Ground-state phase diagram of the Ising model on the maple-leaf lattice

The infinite maple-leaf lattice consists of the integer points (x, y) with x + 3y not divisible by 7, with metric R² = x² + xy + y². Each site has a spin σ = ±1, and H = Σ J σᵢσⱼ, counting each pair once, with couplings labelled by symmetry class.

class | R² | example | pairs per site
1 | 1 | (1,0) to (2,0) | 1
1′ | 1 | (1,0) to (0,1) | 1
1″ | 1 | (0,1) to (1,1) | 1/2
3″ | 4 | (−1,0) to (1,0), no site at its midpoint | 1/2

Bound the ground-state energy per site, E₀, for all real J₁, J₁′, J₁″ and J₃″.

With spatial averages C = ⟨σᵢσⱼ⟩, the energy per site is E = J₁C₁ + J₁′C₁′ + (1/2)J₁″C₁″ + (1/2)J₃″C₃″. An inequality that holds in every state of a small cluster can be averaged over all the cluster's symmetry images. That makes it a linear constraint on these moments in any configuration, periodic or not. Below, a, b, c, … are the values on a cluster's sites, in order, and brackets give the classes of their pairs.

On the equilateral triangle a (1,0), b (0,1), c (1,1) [ac in class 1; ab in 1′; bc in 1″], ⟨(b+c−a)²⟩ = 3 − 2C₁ − 2C₁′ + 2C₁″ ≥ 1, as the sum is odd, so L₁ = 1 − C₁ − C₁′ + C₁″ ≥ 0.
On the sites of L₁, (a+b−c)² ≥ 1 gives L₂ = 1 − C₁ + C₁′ − C₁″ ≥ 0.
On the sites of L₁, (a−b+c)² ≥ 1 gives L₃ = 1 + C₁ − C₁′ − C₁″ ≥ 0.
On the sites of L₁, (a+b+c)² ≥ 1 gives L₄ = 1 + C₁ + C₁′ + C₁″ ≥ 0.
On the equilateral triangle a (1,0), b (2,0), c (1,1) [all pairs in class 1], (a+b+c)² ≥ 1 gives L₅ = 1 + 3C₁ ≥ 0.
On a (1,0), b (0,1), c (−1,1), d (−1,0) [ab, bc, cd in 1′; da in 3″], one of a = b, b = c, c = d, d ≠ a must fail. Their failure rates obey 3(1 − C₁′)/2 + (1 + C₃″)/2 ≥ 1, or L₆ = 2 − 3C₁′ + C₃″ ≥ 0.
On a (1,0), b (−1,0), c (−1,1), d (0,1) [bc, cd, da in 1′; ab in 3″], one of a = b, b ≠ c, c ≠ d, d ≠ a must fail. Their failure rates obey (1 − C₃″)/2 + 3(1 + C₁′)/2 ≥ 1, or L₇ = 2 + 3C₁′ − C₃″ ≥ 0.

These, with the obvious 1 + C₃″ ≥ 0 and 1 − C₃″ ≥ 0, enclose a polytope with 14 vertices. As E is linear, its least value at a vertex bounds E₀ from below.

vertex | k with Lₖ = 0 | C₁ | C₁′ | C₁″ | C₃″ | E
I | 1, 2, 3, 6 | 1 | 1 | 1 | 1 | (2J₁ + 2J₁′ + J₁″ + J₃″)/2
II | 1, 2, 4, 7 | 1 | −1 | −1 | −1 | (2J₁ − 2J₁′ − J₁″ − J₃″)/2
III | 1, 4, 5, 6 | −1/3 | 1/3 | −1 | −1 | (2J₁′ − 2J₁ − 3J₁″ − 3J₃″)/6
IV | 2, 3, 5, 7 | −1/3 | −1/3 | 1 | 1 | (3J₁″ + 3J₃″ − 2J₁ − 2J₁′)/6
V | 1, 2, 6 | 1 | 1/3 | 1/3 | −1 | (6J₁ + 2J₁′ + J₁″ − 3J₃″)/6
VI | 1, 2, 7 | 1 | −1/3 | −1/3 | 1 | (6J₁ − 2J₁′ − J₁″ + 3J₃″)/6
VII | 1, 3, 5, 6 | −1/3 | 1 | −1/3 | 1 | (6J₁′ + 3J₃″ − 2J₁ − J₁″)/6
VIII | 3, 5, 6 | −1/3 | 1/3 | 1/3 | −1 | (2J₁′ + J₁″ − 2J₁ − 3J₃″)/6
IX | 4, 5, 7 | −1/3 | −1/3 | −1/3 | 1 | (3J₃″ − 2J₁ − 2J₁′ − J₁″)/6
X | 2, 4, 5, 7 | −1/3 | −1 | 1/3 | −1 | (J₁″ − 2J₁ − 6J₁′ − 3J₃″)/6
XI | 2, 3, 6 | 1/3 | 1/3 | 1 | −1 | (2J₁ + 2J₁′ + 3J₁″ − 3J₃″)/6
XII | 1, 4, 7 | 1/3 | −1/3 | −1 | 1 | (2J₁ − 2J₁′ − 3J₁″ + 3J₃″)/6
XIII | 1, 4, 5 | −1/3 | 1/3 | −1 | 1 | (2J₁′ + 3J₃″ − 2J₁ − 3J₁″)/6
XIV | 2, 3, 5 | −1/3 | −1/3 | 1 | −1 | (3J₁″ − 2J₁ − 2J₁′ − 3J₃″)/6

Periodic structures realize these:
I: σ = +1 everywhere.
II: σ = −1 only where 2x − y ≡ 3, 5, 6 mod 7 (6-site cell).
III: σ = −1 only where 2x − y ≡ 1, 4, 5 mod 7 (6-site cell).
IV: σ = −1 only where 2x − y ≡ 1, 6 mod 7 (6-site cell).
V: σ = −1 only where 2x − y ≡ 1, 2, 3, 4, 5, 6 mod 14 (12-site cell).
VI: σ = −1 only where 2x − y ≡ 1, 2, 4, 10, 12, 13 mod 14 (12-site cell).
VII: σ = −1 only where 2x − y ≡ 1, 2, 3, 11, 12, 13 mod 14 (12-site cell).
VIII: σ = −1 only where 2x − y ≡ 1, 6, 9, 10, 11, 12 mod 14 (12-site cell).
IX: σ = −1 only where 2x − y ≡ 1, 4, 5, 9, 10, 13 mod 14 (12-site cell).
X: σ = −1 only where 2x − y ≡ 1, 2, 5, 6, 10, 11 mod 14 (12-site cell).
XI: σ = −1 only at (1,−1), (2,−1), (−3,0), (1,0), (2,0), (0,1), (1,1), (2,1), (5,1), (0,2), (3,2), (4,2), with periods (6,−2), (2,4) (24-site cell).
XII: σ = −1 only at (0,−1), (2,−1), (−3,0), (3,0), (5,0), (0,1), (2,1), (0,2), (2,2), (3,2), (0,3), (0,5), with periods (6,−2), (2,4) (24-site cell).
XIII: σ = −1 only at (0,−1), (1,−1), (−3,0), (−1,0), (1,0), (3,0), (−1,1), (0,1), (2,1), (0,2), (2,2), (0,3), with periods (6,−2), (2,4) (24-site cell).
XIV: σ = −1 only at (1,−1), (−1,0), (2,0), (3,0), (4,0), (0,1), (1,1), (2,1), (5,1), (0,2), (3,2), (0,5), with periods (6,−2), (2,4) (24-site cell).

As all 14 are realized, the bound is always exact. A realized vertex is a ground state wherever no adjacent vertex (in brackets) is lower, for example:
XII: 2J₁ ≥ 2J₁′ + 3J₃″ (II), 2J₁ + J₁″ ≥ 0 (VI), J₁″ ≥ 2J₁ (IX), J₁′ ≥ J₁ (XIII).
XIII: J₃″ ≤ 0 (III), 2J₁′ + J₁″ ≥ 0 (VII), J₁″ ≥ 2J₁′ (IX), J₁ ≥ J₁′ (XII).
XIV: J₃″ ≥ 0 (IV), 2J₁′ ≥ J₁″ (VIII), 2J₁′ + J₁″ ≤ 0 (X), J₁ + J₁′ ≥ 0 (XI).

The last table starts from the box in which each moment has its own range, and admits the Lₖ by cluster size. It counts the region's vertices and those that a structure realizes. The searches whose results were kept took 0.3 s.

inequalities | vertices | realized | relative volume
none | 16 | 2 | 4.91
up to 3 sites | 12 | 8 | 1.21
up to 4 sites | 14 | 14 | 1.00